A two-electron GaN quantum dot in a magnetic field

Two electrons move in a continuous plane with ħω₀ = 3 meV of parabolic confinement and a perpendicular field of 3 T. GaN is modelled by one band with m* = 0.2, dielectric constant 9.5 and |g*| = 2, taking 1 hartree = 27211.4 meV and μ_B = 0.057884 meV/T as exact. Is the ground state a singlet or a triplet?

Bounds on ε, on energies and on the fields at which levels change order are rounded outwards (lower ones down, upper ones up). Percentages come from the printed bounds.

In meV, ½ħω_c = 0.057884 × 3/0.2 = 0.868260, ħω = √(3² + 0.868260²) = 3.12312, and the effective hartree is 27211.4 × 0.2/9.5² = 60.3023. So the relative motion is p² + r²/4 + λ/r with λ = √(60.3023/3.12312) = 4.39413. If λ/r raises its lowest level of angular momentum m by ε, the energy is 3.12312(2 + m + ε) − 0.868260m, less 2 × 0.057884 × 3 = 0.34730 for the triplets of odd m. Only m ≥ 0 can win.

In the free state, Bazley gives ε ≥ min(λ/⟨r⟩, 2), and first order ε ≤ λ⟨r⟩/(2m + 1). The tangent 1/r ≥ 3/2a − r²/2a³ leaves an oscillator.
m | ⟨r⟩ | Bazley | a | tangent | first order
0 | √(π/2) | 2.000 | 2.2 | 2.9960 + 1(√0.1747 − 1), so 2.413 | 5.508
1 | (3/2)√(π/2) | 2.000 | 2.5 | 2.6365 + 2(√0.4376 − 1), so 1.959 | 2.754
2 | (15/8)√(π/2) | 1.869 | 2.8 | 2.3540 + 3(√0.5997 − 1), so 1.677 | 2.066

Now let f be that state times n powers of r. Rayleigh–Ritz gives upper bounds, and the inner projection λ/r ≥ λ|g⟩⟨g|r|g⟩⁻¹⟨g|, on the functions g = (free Hamiltonian − energy)f, gives lower ones.
m | at λ = 0 | simple bounds | n = 8
0 | 6.246 | [13.782, 23.449] | [15.74998, 15.74999]
1 | 8.154 | [14.400, 16.755] | [15.33132, 15.33133]
2 | 10.756 | [16.593, 17.209] | [16.63940, 16.63941]
The tangent at a = 3.1 puts m = 3 above 17.300 even with the Zeeman term, and rises by about 1.8 for each further m. So the ground state is the m = 1 triplet, with the m = 0 singlet 0.41865 to 0.41867 meV higher. Of the listed m, the simple bounds would leave m = 0, 1 and 2 open.

The first five m have these energies at other fields, where a higher m may lie lower.
B (T) | ħω | λ | m = 0 | m = 1 | m = 2 | m = 3 | m = 4
0 | √(9 + 0²) = 3.000 | 4.483 | [15.259, 15.260] | [16.014, 16.015] | [17.756, 17.757] | [19.969, 19.970] | [22.425, 22.426]
0.75 | √(9 + 0.21707²) = 3.0078 | 4.478 | [15.290, 15.291] | [15.744, 15.745] | [17.362, 17.363] | [19.277, 19.278] | [21.610, 21.611]
1.5 | √(9 + 0.4341²) = 3.031 | 4.460 | [15.384, 15.385] | [15.542, 15.543] | [17.045, 17.046] | [18.676, 18.677] | [20.900, 20.901]
4.5 | √(9 + 1.3024²) = 3.2705 | 4.294 | [16.332, 16.333] | [15.357, 15.358] | [16.509, 16.510] | [17.124, 17.125] | [19.041, 19.042]
6 | √(9 + 1.7365²) = 3.4663 | 4.171 | [17.099, 17.100] | [15.584, 15.585] | [16.616, 16.617] | [16.789, 16.790] | [18.622, 18.623]
9 | √(9 + 2.605²) = 3.973 | 3.896 | [19.049, 19.050] | [16.502, 16.503] | [17.380, 17.381] | [16.768, 16.769] | [18.538, 18.539]

These selected pairs of levels provably change order:
m | n | between (T) | width/upper end | time
0 and 1 | 2 | not resolved | – | –
0 and 1 | 3 | 1.868 and 1.935 | 3.5% | 0.23 s
0 and 1 | 4 | 1.90559 and 1.90561 | 0.0010% | 0.20 s
1 and 3 | 8 | 9.99219 and 9.99220 | 0.00010% | 0.23 s